The ground-state spin of Fe₈ as a singly bridged double cubane

Sites 1, 2, 3, 6, 7, 8 are Fe²⁺ (s = 2); sites 4, 5 are Fe³⁺ (s = 5/2). H = Σ J Sᵢ·Sⱼ over 13 bonds (model values, cm⁻¹):
J = 40 on 4–5
J = 4 on 1–2, 1–3, 2–3, 6–7, 6–8, 7–8
J = −4 on 1–4, 2–4, 3–4, 5–6, 5–7, 5–8
Without diagonalizing, which total spin from 0 to 17 has the least energy E(S)? M is the total Sᶻ.

Bounds are rounded outwards (lower ones down, upper ones up). Differences and the percentage come from the printed bounds.

Lieb–Mattis fails on the loop 1–2–3–1, with its 3 antiferromagnetic bonds. A best collinear state turns 2, 3, 4, 6 down and frustrates 1–4, 2–3, 5–6, 7–8, for an energy −466 + 2×72 = −322 and |M| = 0.

S(A) sums the spins on the sites A, and a ⊗ b → c gives the sizes of two spins and of their sum. In a coupled state Sᵢ acts as gᵢS(A) (projection theorem), with g = 1 at first. Joining A to B adds the energy K times the product S(A)·S(B), where K = Σ J gᵢgⱼ over the bonds between them:
  S₂ with S₃, 2 ⊗ 2 → 2: product (6 − 6 − 6)/2 = −3, K = 4, energy −12; g scales by 1/2 and 1/2.
  S₁ with S(2,3), 2 ⊗ 2 → 0: product (0 − 6 − 6)/2 = −6, K = 2×4×(1/2) = 4, energy −24.
  S₇ with S₈, 2 ⊗ 2 → 2: product (6 − 6 − 6)/2 = −3, K = 4, energy −12; g scales by 1/2 and 1/2.
  S₄ with S₅, 5/2 ⊗ 5/2 → 0: product (0 − 8.75 − 8.75)/2 = −8.75, K = 40, energy −350.
  S₆ with S(7,8), 2 ⊗ 2 → 0: product (0 − 6 − 6)/2 = −6, K = 2×4×(1/2) = 4, energy −24.
So min E ≤ −2×12 − 2×24 − 350 = −422, with S = 0. DMRG finds nothing lower, which leaves E(0) ≤ −422. Any sector with a lower bound above that is out.

Split H − 24M into solvable pieces, whose minima add up to a lower bound. M′ is a piece's own M:
  −4 S₁·S₄ is least at 2 ⊗ 5/2 → 9/2: 4×(−5) = −20; likewise S₂·S₄, S₃·S₄, S₅·S₆, S₅·S₇ and S₅·S₈
  40 S₄·S₅ − 24M′ is least at 5/2 ⊗ 5/2 → 0: 40×(−8.75) − 24×0 = −350
  2 S(1,2,3)² − 24M′ is least at spin 5: 2×30 − 24×5 = −60; likewise S(6,7,8)²
The pieces' fields total 24 on every site. Subtract the squares' s(s+1) terms, 72. The sum is −6×20 − 350 − 2×60 − 72 = −662, so at M = S, E(S) ≥ −662 + 24S. That reaches −422 at S = 10, and excludes S ≥ 11.

A moment bound minimizes ⟨H⟩ requiring only ⟨O†O⟩ ≥ 0 for spin polynomials O of a given degree (at degree 3, scalars and vectors on connected sites), and that S² acts as S(S+1) in the moments used. Optimality adds two facts about a sector's lowest state: ⟨[H, Sᵢ·Sⱼ×Sₖ]⟩ = 0, and ⟨[O, [H, O]]⟩ ≥ 0 for O = Σ c Sᵢ·Sⱼ. Certified bounds on E(S) (costs are for S = 0), with a dash where one wasn't run:
S | multiplets | degree 1 (5 moments, <0.1 s) ≥ | degree 2 (37, <0.1 s) ≥ | + optimality (37, <0.1 s) ≥ | + degree 3 (111, 0.4 s) ≥ | trial ≤
0 | 1325 | −457.01 | −422.59 | −422.59 | −422.02 | −422.00
1 | 3785 | −455.34 | −420.86 | −420.85 | −420.17 | −420.13
2 | 5720 | −452.01 | −417.39 | – | – | –
3 | 6910 | −447.01 | −412.13 | – | – | –
4 | 7285 | −440.34 | −405.09 | – | – | –
5 | 6925 | −432.01 | −396.28 | – | – | –
6 | 6025 | −422.01 | −385.68 | – | – | –
7 | 4831 | −410.34 | – | – | – | –
8 | 3577 | −397.01 | – | – | – | –
9 | 2443 | −382.01 | – | – | – | –
10 | 1534 | −365.34 | – | – | – | –
The spins not listed are already excluded.

Degree 1 removes S = 7 to 10; degree 2 removes S = 1 to 6. E(0) is enclosed to 0.02 cm⁻¹ (0.0047% of 422). So the ground state has S = 0, as the collinear state suggests. The lowest level of another spin lies between −420.17 + 422 = 1.83 and −420.13 + 422.02 = 1.89 cm⁻¹ higher.

Uncertified, symmetrized ⟨Sᵢ·Sⱼ⟩ at S = 0 in the last relaxation (trial state in brackets), for one bond of each symmetry class: −2.95 (−3.00) on 1–2, 0.10 (0.00) on 1–4, −8.72 (−8.75) on 4–5.